A wire network of nine cells at flux 2/5 per square

· 1 1 2 ·
3 4 4 2 5
6 7 8 9 ·

Equal digits mark the unit squares of one cell, and thin wires follow the cells' outlines. With f = 2/5 flux quanta per square, bound the lowest eigenvalue λ of (−i d/ds − a)², where a is the vector potential along a wire and junctions are Kirchhoff. In a superconductor, λ sets the Little–Parks shift of Tc.

Bounds are rounded outwards (lower ones down, upper ones up). Percentages come from the printed bounds.

From the picture's lower left corner, the junctions are at A(3, 3), B(1, 2), C(3, 2), D(4, 2), E(0, 1), F(1, 1), G(2, 1), H(3, 1), I(4, 1), J(1, 0), K(2, 0), L(3, 0). A ring of length P whose flux is δ from an integer costs at least (2πδ/P)². Share out each wire's kinetic energy among rings:

cells enclosed | wires | P | flux | level | share | share×level ≥
1 | AB AC BC | 6 | 4/5 | π²/225 | 1/3 | 0.0146
3 | BE BF EF | 4 | 2/5 | π²/25 | 1/6 | 0.0657
5 | DI DI′ | 4 | 2/5 | π²/25 | 1/6 | 0.0657
6 | EF EJ FJ | 4 | 2/5 | π²/25 | 1/6 | 0.0657
7 | FG FJ GK JK | 4 | 2/5 | π²/25 | 1/6 | 0.0657
8 | GH GK HL KL | 4 | 2/5 | π²/25 | 1/6 | 0.0657
9 | HI HL IL | 4 | 2/5 | π²/25 | 1/6 | 0.0657
1, 2 | AB AD BC CH DI HI | 10 | 8/5 | 4π²/625 | 1/3 | 0.0210
1, 4 | AB AC BF CH FG GH | 8 | 8/5 | π²/100 | 1/6 | 0.0164
2, 4 | AC AD BC BF DI FG GH HI | 10 | 8/5 | 4π²/625 | 1/6 | 0.0105
1, 2, 4 | AB AD BF DI FG GH HI | 10 | 12/5 | 4π²/625 | 1/6 | 0.0105
2, 5, 9 | AC AD CH DI′ HL IL | 10 | 8/5 | 4π²/625 | 1/6 | 0.0105
2, 8, 9 | AC AD CH DI GH GK IL KL | 10 | 8/5 | 4π²/625 | 1/6 | 0.0105
4, 7, 8 | BC BF CH FJ HL JK KL | 8 | 8/5 | π²/100 | 1/6 | 0.0164

No wire's shares may exceed 1 in all, and each wire collects share×level from every ring through it. The phase θ is for later.

wire | cells beside it | ℓ | θ = 2πf∫x dy | share used | cost per probability
AB | 1 | 3 | −4π/5 | 1 | 0.0146 + 0.0210 + 0.0164 + 0.0105 = 0.0625
AC | 1, 2 | 1 | −12π/5 | 1 | 0.0146 + 0.0164 + 0.0105 + 0.0105 + 0.0105 = 0.0625
AD | 2 | 2 | −16π/5 | 1 | 0.0210 + 0.0105 + 0.0105 + 0.0105 + 0.0105 = 0.0630
BC | 1, 4 | 2 | 0 | 1 | 0.0146 + 0.0210 + 0.0105 + 0.0164 = 0.0625
BE | 3 | 2 | 0 | 1/6 | 0.0657
BF | 3, 4 | 1 | −4π/5 | 5/6 | 0.0657 + 0.0164 + 0.0105 + 0.0105 + 0.0164 = 0.1195
CH | 2, 4 | 1 | −12π/5 | 1 | 0.0210 + 0.0164 + 0.0105 + 0.0105 + 0.0164 = 0.0748
DI | 2, 5 | 1 | −16π/5 | 1 | 0.0657 + 0.0210 + 0.0105 + 0.0105 + 0.0105 = 0.1182
DI′ | 5 | 3 | −4π | 1/3 | 0.0657 + 0.0105 = 0.0762
EF | 3, 6 | 1 | 0 | 1/3 | 0.0657 + 0.0657 = 0.1314
EJ | 6 | 2 | 0 | 1/6 | 0.0657
FG | 4, 7 | 1 | 0 | 2/3 | 0.0657 + 0.0164 + 0.0105 + 0.0105 = 0.1031
FJ | 6, 7 | 1 | −4π/5 | 1/2 | 0.0657 + 0.0657 + 0.0164 = 0.1478
GH | 4, 8 | 1 | 0 | 5/6 | 0.0657 + 0.0164 + 0.0105 + 0.0105 + 0.0105 = 0.1136
GK | 7, 8 | 1 | −8π/5 | 1/2 | 0.0657 + 0.0657 + 0.0105 = 0.1419
HI | 2, 9 | 1 | 0 | 5/6 | 0.0657 + 0.0210 + 0.0105 + 0.0105 = 0.1077
HL | 8, 9 | 1 | −12π/5 | 2/3 | 0.0657 + 0.0657 + 0.0105 + 0.0164 = 0.1583
IL | 9 | 2 | −16π/5 | 1/2 | 0.0657 + 0.0105 + 0.0105 = 0.0867
JK | 7 | 1 | 0 | 1/3 | 0.0657 + 0.0164 = 0.0821
KL | 8 | 1 | 0 | 1/2 | 0.0657 + 0.0105 + 0.0164 = 0.0926

The cheapest wire bounds the whole, so λ ≥ 0.0625, set by AB, AC and BC. From above, London's trial state has constant modulus. If its phase winds (1, 1, 0, 1, 0, 1, 0, 1, 0) times around the cells, its loop currents 2πj obey Kirchhoff's equations, with lengths as resistances and winding − flux as the source:

6j₁ − j₂ − 2j₄ = 1 − 4/5
−j₁ + 6j₂ − j₄ − j₅ − j₉ = 1 − 4/5
4j₃ − j₄ − j₆ = −2/5
−2j₁ − j₂ − j₃ + 6j₄ − j₇ − j₈ = 1 − 4/5
−j₂ + 4j₅ = −2/5
−j₃ + 4j₆ − j₇ = 1 − 2/5
−j₄ − j₆ + 4j₇ − j₈ = −2/5
−j₄ − j₇ + 4j₈ − j₉ = 1 − 2/5
−j₂ − j₈ + 4j₉ = −2/5

Thus j ≈ (0.0643, 0.0326, −0.0468, 0.0766, −0.0918, 0.1362, −0.0084, 0.1537, −0.0534), and Σj×(right side) ≈ 0.2888. Times 4π², over the total length 29, this gives λ ≤ 0.3932. The windings (1, 1, 0, 1, 0, 0, 1, 0, 0) give the next-lowest value, 0.4035.

Solving on each wire gives an exact count. The levels below k² number Σ⌊kℓ/π⌋ plus the negative pivots of the Hermitian matrix with diagonal Σ cot kℓ and off-diagonals −Σexp(iθ)/sin kℓ.

Here every kℓ is below π, so only the pivots count.

k | pivots, A to L | count
0.4576 | 3.00, 3.42, 2.31, 1.89, 2.84, 5.06, 5.08, 3.50, 1.09, 3.18, 2.14, 0.040 | 0
0.4577 | 3.00, 3.42, 2.31, 1.88, 2.84, 5.06, 5.08, 3.49, 1.08, 3.18, 2.12, −0.033 | 1

The count gives 0.209397 ≤ λ ≤ 0.209490. The rings reach 30% of that upper bound, and London's exceeds it by 88%.

The three methods at this and other fields:

flux f | rings' bound, best shares | λ | London's bound | windings
1/20 | 0.0214 | 0.0350 to 0.0351 | 0.0358 | (0, 0, 0, 0, 0, 0, 0, 0, 0)
1/10 | 0.0466 | 0.107 to 0.108 | 0.143 | (0, 0, 0, 0, 0, 0, 0, 0, 0)
1/5 | 0.0890 | 0.210 to 0.211 | 0.244 | (0, 1, 0, 1, 0, 0, 0, 0, 0)
3/10 | 0.110 | 0.246 to 0.247 | 0.366 | (1, 1, 0, 1, 0, 0, 0, 0, 0)
2/5 | 0.0631 | 0.209397 to 0.209490 | 0.394 | (1, 1, 0, 1, 0, 1, 0, 1, 0)
1/2 | 0.0818 | 0.183 to 0.184 | 0.398 | (1, 1, 0, 1, 1, 1, 0, 1, 0)